Bounds on the charge gap of pentalene in the Pariser–Parr–Pople model

The molecule is C₈H₆, with the SMILES C1=CC2=CC=CC2=C1. Its eight carbons, numbered in that order, have one π orbital each, and the nine bonds are 1–2–…–8, 1–8 and 3–7. The Hamiltonian is H = −t Σ hᵢⱼ + U Σ nᵢ↑nᵢ↓ + Σ Vᵢⱼ(nᵢ − 1)(nⱼ − 1), where hᵢⱼ = Σσ (c†ᵢσ cⱼσ + h.c.) hops along a bond. Here t = 2.4 eV and U = 11.26 eV. The geometry is idealized as flat, with bonds of 1.4 Å and regular rings. The last sum has each pair of atoms once. At r Å apart, Vᵢⱼ is Ohno's form U/√(1 + (Ur/14.4)²) rounded to 0.01 eV, which at the shortest distances gives 7.59 eV at 1.40 Å, 5.54 eV at 2.265 Å and 4.87 eV at 2.663 Å.

E(N) is the lowest energy of this finite lattice model with N π electrons and any spin. We bound Δ = E(9) + E(7) − 2E(8), the model's ionization energy less its electron affinity.

Bounds are rounded outwards (lower ones down, upper ones up). Differences and percentages come from the printed numbers.

The Hückel levels are −5.623, −3.394, −2.400, −1.130, 0, 3.394, 4.353 and 4.800 eV, so eight free electrons close a shell below a gap of 1.130 eV. Atom by atom, the frontier orbitals are (0.51, 0.12, −0.46, 0.12, 0.51, 0.12, −0.46, 0.12) at −1.130 eV and (0, 0.50, 0, −0.50, 0, 0.50, 0, −0.50) at 0 eV. The interaction alone is least for occupations such as 11111110, 11111111 and 21111111, with 7, 8 and 9 electrons.

energy | N = 7 | N = 8 | N = 9 | second difference
free electrons | −23.964 | −25.094 | −25.094 | 1.130
least interaction energy | 0 | 0 | 11.26 | 11.26
best determinant found (upper bounds) | −18.394 | −16.622 | −8.444 | 6.406
Lanczos vector (upper bounds) | −19.515 | −17.762 | −9.308 | 6.701

The Lanczos vectors have spins 1/2, 0 and 1/2. To prove Δ > 0, lower bounds on E(7) and E(9) must add up to more than 2×(−17.762) = −35.524 eV. For each N we minimize ⟨H⟩ over moments for which ⟨A†B⟩ is a positive semidefinite matrix and ⟨A†(Σnᵢ − N)⟩ = 0, averaging over the four permutations of the atoms that preserve H, and verify the dual solution in interval arithmetic. For N = 7 and 9 every multiplet has a member with total Sᶻ = ½, so that is fixed too. Rung 0 draws A and B from 1, cᵢσ, nᵢ, nᵢ↑nᵢ↓, cᵢ↑cᵢ↓ and the spins Sᵢ, and each later rung adds a family, all together with adjoints, spin-rotated images and i ↔ j.

rung | added | most moments | seconds | E(7) ≥ | E(8) ≥ | E(9) ≥ | Δ ≥ | Δ ≤
0 | – | 124 | 0.4 | −25.390 | −24.444 | −15.275 | −5.141 | 20.065
1 | nᵢ↓cᵢ↑ on the 8 atoms | 174 | 0.5 | −22.967 | −21.396 | −12.587 | −0.030 | 13.969
2 | c†c and cc on all 28 pairs (the D, Q and G conditions) | 954 | 20 | −19.846 | −18.177 | −9.571 | 6.107 | 7.531
3 | Sᶻᵢcⱼ↑ + S⁻ᵢcⱼ↓ on the 9 bonds | 1084 | 20 | −19.843 | −18.168 | −9.571 | 6.110 | 7.513
4 | nᵢcⱼ↑ on the 9 bonds | 1328 | 22 | −19.820 | −18.118 | −9.550 | 6.154 | 7.413
5 | c†ⱼ↓cᵢ↑cᵢ↓ on the 9 bonds | 1662 | 30 | −19.801 | −18.099 | −9.533 | 6.190 | 7.375
6 | Sᶻᵢcₖ↑ + S⁻ᵢcₖ↓ on the 12 pairs i, k two bonds apart | 2251 | 56 | −19.774 | −18.015 | −9.490 | 6.260 | 7.207

Rung 2 is the first to prove Δ > 0. By the last, eight electrons are favoured over both 7 and 9 for every chemical potential between −17.762 + 19.774 = 2.012 and −9.490 + 17.762 = 8.272 eV. From rung 2 on, the interaction provably widens the free gap of 1.130 eV. The last brackets on the three energies are 0.259, 0.253 and 0.182 eV wide, which makes that on Δ 0.947 eV wide, or 14% of the trial states' |Δ|.

Rung 6 gives these bounds when it is told less about the sector.

rung 6 with | E(7) ≥ | E(8) ≥ | E(9) ≥ | Δ ≥ | Δ ≤
no condition on Sᶻ | −19.873 | −18.015 | −9.577 | 6.074 | 7.207
only ⟨Σnᵢ⟩ = N | −19.876 | −18.016 | −9.577 | 6.071 | 7.209

These are some of the last rung's uncertified moments, with the symmetry-averaged trial states' in brackets.

moment | N = 7 | N = 8 | N = 9
⟨n₁⟩ | 0.904 (0.911) | 1.116 (1.156) | 1.191 (1.194)
⟨n₂⟩ | 0.791 (0.784) | 0.878 (0.840) | 1.082 (1.074)
⟨n₃⟩ | 1.013 (1.021) | 1.127 (1.164) | 1.146 (1.157)
Σ⟨nᵢ↑nᵢ↓⟩ | 1.056 (1.144) | 1.523 (1.658) | 2.079 (2.136)

For the plain Hubbard model on the same graph, in units of t, rung 6 gives:

model | E(7) | E(8) | E(9) | Δ ≥ | trial Δ | Δ ≤
Hubbard, U = 1t | [−8.635, −8.624] | [−8.532, −8.524] | [−8.104, −8.098] | 0.309 | 0.326 | 0.342
Hubbard, U = 2t | [−7.564, −7.511] | [−6.953, −6.878] | [−6.004, −5.975] | 0.188 | 0.270 | 0.420
Hubbard, U = 4t | [−6.147, −5.940] | [−4.964, −4.764] | [−2.467, −2.350] | 0.914 | 1.238 | 1.638